Counting the vibrational levels of ²⁷Al⁺–¹³²Xe

Let ρ = r/(3.2 Å) > 0 be the scaled separation in ²⁷Al⁺–¹³²Xe, and u = 1/ρ. Without rotation, in cm⁻¹,

H = −B d²/dρ² + V, B = 0.07349, V = −2710u⁴ + 5980u⁶ − 36030u⁸ + 56710u¹⁰ − 33490u¹² + 7010u¹⁴.

B belongs to the reduced mass 22.4 daltons. V was fitted to counterpoise-corrected CCSD(T) energies in a diffuse triple-zeta basis from 2.6 to 7.8 Å (rms error 0.3% of the depth), so its coefficients are not the true long-range constants. The rounded numbers define H, whose continuum starts at 0.

Bound the number N of negative eigenvalues, and the scattering length of this model. All claims are about this model, not about experiment.

Bounds on the scattering length, and figures marked "at least" or "at most", are rounded outwards (lower ones down, upper ones up).

The substitution ψ(ρ) = ρφ(u) turns ⟨H⟩/B into ∫(φ′² + qφ²)du, where bound states have φ(0) = 0, and

q = V/(Bu⁴) ≈ −36880 + 81370u² − 490300u⁴ + 771700u⁶ − 455700u⁸ + 95390u¹⁰.

The long tail is now a finite well, since q ≥ 0 beyond u ≈ 1.20525. Bargmann's bound is the integral of u|q| over that well, about 26783.33 − 42925.94 + 250463.9 − 429492.16 + 294750.25 − 74684.29 = 24895.09, so N ≤ 24895.

The curve Au⁶ − Cu⁴ is solvable at zero energy, by u·exp(−√(A/B)u²/2) times Laguerre polynomials, and gains a level each time C/√(AB) passes 3, 7, 11, …. It lies under V for A = 3700 and C = 6349, as 3639 + 2280u² − 36030u⁴ + 56710u⁶ − 33490u⁸ + 7010u¹⁰ ≥ 0. Then C/√(AB) = 385.03, so N ≤ 96.

By Sturm's oscillation theorem, N is the number of nodes of the solution of φ″ = qφ that decays into the repulsive wall; it need not vanish at u = 0. Enclose q between staircases and integrate from a point beyond which q ≥ 0. The higher staircase, started with φ = 0, raises H and can only lose nodes. The lower one, started with φ′ = 0, can only gain them. On 5 steps of 0.25, with the phase 0.25√(−q) of each step in units of π:

u | q at most | phase | nodes so far | q at least | phase | nodes so far
1.25 to 1 | 9200 | – | 0 | −34500 | 14.78 | 15
1 to 0.75 | −34400 | 14.76 | 15 | −49600 | 17.72 | 33
0.75 to 0.5 | −36800 | 15.27 | 30 | −49200 | 17.65 | 50
0.5 to 0.25 | −32800 | 14.41 | 44 | −36900 | 15.29 | 65
0.25 to 0 | −33500 | 14.57 | 59 | −36900 | 15.29 | 81

These staircases give 59 ≤ N ≤ 81. Once the two counts agree, no level crosses zero between the staircases, and the scattering length −3.2φ′(0)/φ(0) Å lies between theirs. Starting from u = 1.3:

steps | N | scattering length (Å) | time
16 | 67 to 75 | no bound | 70 ms
64 | 70 to 72 | no bound | 300 ms
256 | 71 to 72 | no bound | 20 ms
1024 | 71 | [−447, −132] | 80 ms
4096 | 71 | [−310, −241] | 300 ms
16384 | 71 | [−283, −266] | 1.3 s
65536 | 71 | [−276.8, −272.6] | 5.1 s

So ²⁷Al⁺–¹³²Xe has exactly 71 vibrational levels in this model. Bargmann's integral is 351 times that, and the solvable curve has 25 too many. The semiclassical count, the integer part of ∫√(−q)du/π + 1/4 = 71.634, is right. Gribakin and Flambaum's estimate of the length is −614.498 tan 71.1343645π = −275.98 Å, which is not excluded. Some other isotopes, with 65536 steps:

pair | B | semiclassical | N | scattering length (Å)
²⁷Al⁺–¹²⁹Xe | 0.07379 | 71.49 | 71 | [20.3, 23.8]
²⁷Al⁺–¹³¹Xe | 0.07359 | 71.59 | 71 | [−170.5, −166.8]

Gaps and ratios use the printed bounds unless stated. Intermediate decimals and uncertified values are each rounded from full precision.